Ground-space overlaps and the gap of a 4-state chain with a matrix-product ground state

On an infinite chain with the states |0⟩, |1⟩, |2⟩, |3⟩, Ω has amplitudes ⋯A(s₁)A(s₂)⋯, where
A(0) = [[0,0], [0,2]]
A(1) = [[0,1], [−2,0]]
A(2) = [[2,0], [−1,−2]]
A(3) = [[3,−1], [1,1]]
In H = Σhᵢ, each h projects 2 adjacent sites on the kernel of their density matrix in Ω. Bound the bulk gap Δ.

All bounds are rounded outwards (lower ones down, upper ones up). Percentages come from the printed bounds.

The entries of A(s₁)A(s₂) give the 2-site states that occur in Ω:
(1,1): −2|11⟩ − |12⟩ + |13⟩ + 4|22⟩ + 6|23⟩ + 2|31⟩ + 7|32⟩ + 8|33⟩
(1,2): 2|10⟩ − 2|12⟩ + |13⟩ + 2|21⟩ − 2|23⟩ − 2|30⟩ + 3|31⟩ + 2|32⟩ − 4|33⟩
(2,1): −4|01⟩ − 2|02⟩ + 2|03⟩ − 4|12⟩ − 6|13⟩ + 4|21⟩ − 5|23⟩ − 2|31⟩ + |32⟩ + 4|33⟩
(2,2): 4|00⟩ − 4|02⟩ + 2|03⟩ − 2|11⟩ + 2|13⟩ − 4|20⟩ − |21⟩ + 4|22⟩ − |23⟩ + 2|30⟩ + |31⟩ − 2|32⟩
They span 4 of 16 dimensions. Products of length 1 span all 2×2 matrices and 2 sites have exactly 4 zero-energy states. So on any longer stretch those differ only by their end indices, and Ω is the infinite chain's only one.

Lower bounds. Let εₘ be the least nonzero level of m consecutive terms with open ends. Terms more than 1 apart commute, so their products are ≥ 0, and ‖h‖ ≤ 1. Squaring the block and adding its translates, as Knabe did, then gives Δ ≥ (mεₘ − 1)/(m − 1), which no length below makes positive. A semidefinite program also finds a γ for which H² − γH splits into positive m-term pieces and positive distant products, so Δ ≥ γ.
m | largest matrix | εₘ ≥ | unknowns in the program | γ | seconds
2 | 64 | 0.1261 | 78 | fails (≈ −0.33) | 0.05
3 | 256 | 0.1202 | 1830 | 0.0983 | 3
4 | 1024 | 0.1163 | – | not run | 1

The transfer map E(X) = ΣA(s)XA(s)ᵀ is [[13,−3,−3,2], [1,−1,−3,−1], [1,−3,−1,−1], [6,3,3,9]] on X₁₁,X₁₂,X₂₁,X₂₂. From (x − 2)(x − 15)(x² − 3x − 16) = 0 its top eigenvalue is λ = 15, with left eigenvector L = [[30,−3], [−3,11]] and right R = diag(1, 1). The next in modulus is 5.77, so the correlation length is 1.05.

Inner products of n-site ground states are entries of Eⁿ:
E²: [[175,−21,−21,50], [3,4,0,−3], [3,0,4,−3], [138,−3,−3,87]]
E³: [[2533,−291,−291,842], [25,−22,−30,−25], [25,−30,−22,−25], [2310,−141,−141,1065]]
E⁴: [[37399,−3909,−3909,13226], [123,−38,−54,−123], [123,−54,−38,−123], [36138,−3171,−3171,14487]]
They fix δ = ‖G_XY G_YZ − G_XYZ‖, where G projects on the zero-energy states of adjacent stretches X, Y, Z. Following Fannes, Nachtergaele and Werner, cover the chain by blocks XY of m terms, s = |X| = |Z| sites apart. Each is at least εₘ(1 − G), and those projectors add up to an operator with gap at least 1 − 2δ. Averaging over the s placements gives Δ ≥ (s/m)εₘ(1 − 2δ):
2+1+2 sites: δ ≤ 0.746, no bound
2+2+2 sites: δ ≤ 0.217, Δ ≥ (2/3)·0.1202·0.566 ≥ 0.0453
3+2+3 sites: δ ≤ 0.203, Δ ≥ (3/4)·0.1163·0.594 ≥ 0.0518
Nachtergaele's martingale method instead sorts an excitation by the leftmost site Z at which it leaves the ground space. If YZ has n sites and m terms, X is infinite and δ√n < 1, then Δ ≥ εₘ(1 − δ√n)²/m:
∞+2+1 sites: δ ≤ 0.199, δ√3 ≤ 0.345, Δ ≥ 0.1261·0.655²/2 ≥ 0.0270
∞+3+1 sites: δ ≤ 0.0945, δ√4 ≤ 0.189, Δ ≥ 0.1202·0.811²/3 ≥ 0.0263
∞+4+1 sites: δ ≤ 0.0339, δ√5 ≤ 0.076, Δ ≥ 0.1163·0.924²/4 ≥ 0.0248

One site has density matrix [[44,−6,−44,28], [−6,74,40,−37], [−44,40,187,144], [28,−37,144,310]]/615. A single mode Σₓe^(ikx)(Oₓ − ⟨O⟩)Ω is orthogonal to Ω, so Δ is at most its energy f/S, where f and S are the Fourier sums over all x of ⟨O₀†HOₓ⟩ and of the connected Cₓ = ⟨O₀†Oₓ⟩. Cₓ and S come from unrounded values. The 9 best distinct bounds from the |s⟩⟨t|, with k the best multiple of π/2 or π/3 for each O:
O | ⟨O⟩ | C₀, C₁, C₂ | f | k | S | Δ ≤
|0⟩⟨0| | 44/615 | 0.0664, 0.0140, 0.00633 | 0.092342 + 0.0014774 cos k | 0 | 0.11443 | 0.820
|1⟩⟨2| | 8/123 | 0.300, −0.0357, 0.00918 | 0.411 − 0.0402 cos k | π | 0.392 | 1.16
|2⟩⟨0| | −44/615 | 0.0664, 0.0140, 0.00535 | 0.081698 + 0.0043107 cos k | 0 | 0.11174 | 0.770
|2⟩⟨1| | 8/123 | 0.116, −0.0357, 0.00918 | 0.1300 − 0.03347 cos k | π | 0.2084 | 0.785
|2⟩⟨3| | 48/205 | 0.449, 0.0740, 0.0259 | 0.5820 + 0.05994 cos k | 0 | 0.6796 | 0.945
|3⟩⟨0| | 28/615 | 0.0695, 0.00400, 0.000471 | 0.07017 − 0.0006840 cos k | 0 | 0.07943 | 0.875
|3⟩⟨1| | −37/615 | 0.117, 0.0316, 0.0162 | 0.08880 + 0.02369 cos k | 0 | 0.2196 | 0.513
|3⟩⟨2| | 48/205 | 0.249, 0.0740, 0.0259 | 0.1856 + 0.02101 cos k | 0 | 0.4796 | 0.431
|3⟩⟨3| | 62/123 | 0.250, 0.00435, 0.00836 | 0.2616 − 0.01632 cos k | 0 | 0.2825 | 0.869
Optimizing a plane wave of one tensor that replaces the A's on 1, 2, 3, 4 sites (12, 48, 192, 768 parameters, 4 s) gives Δ ≤ 0.127, 0.112, 0.111, 0.110 at k = 0.

So 0.0983 ≤ Δ ≤ 0.110, a width of 11% of the upper bound. Overlapping blocks reach 47% of the upper bound, and the martingale method 25%.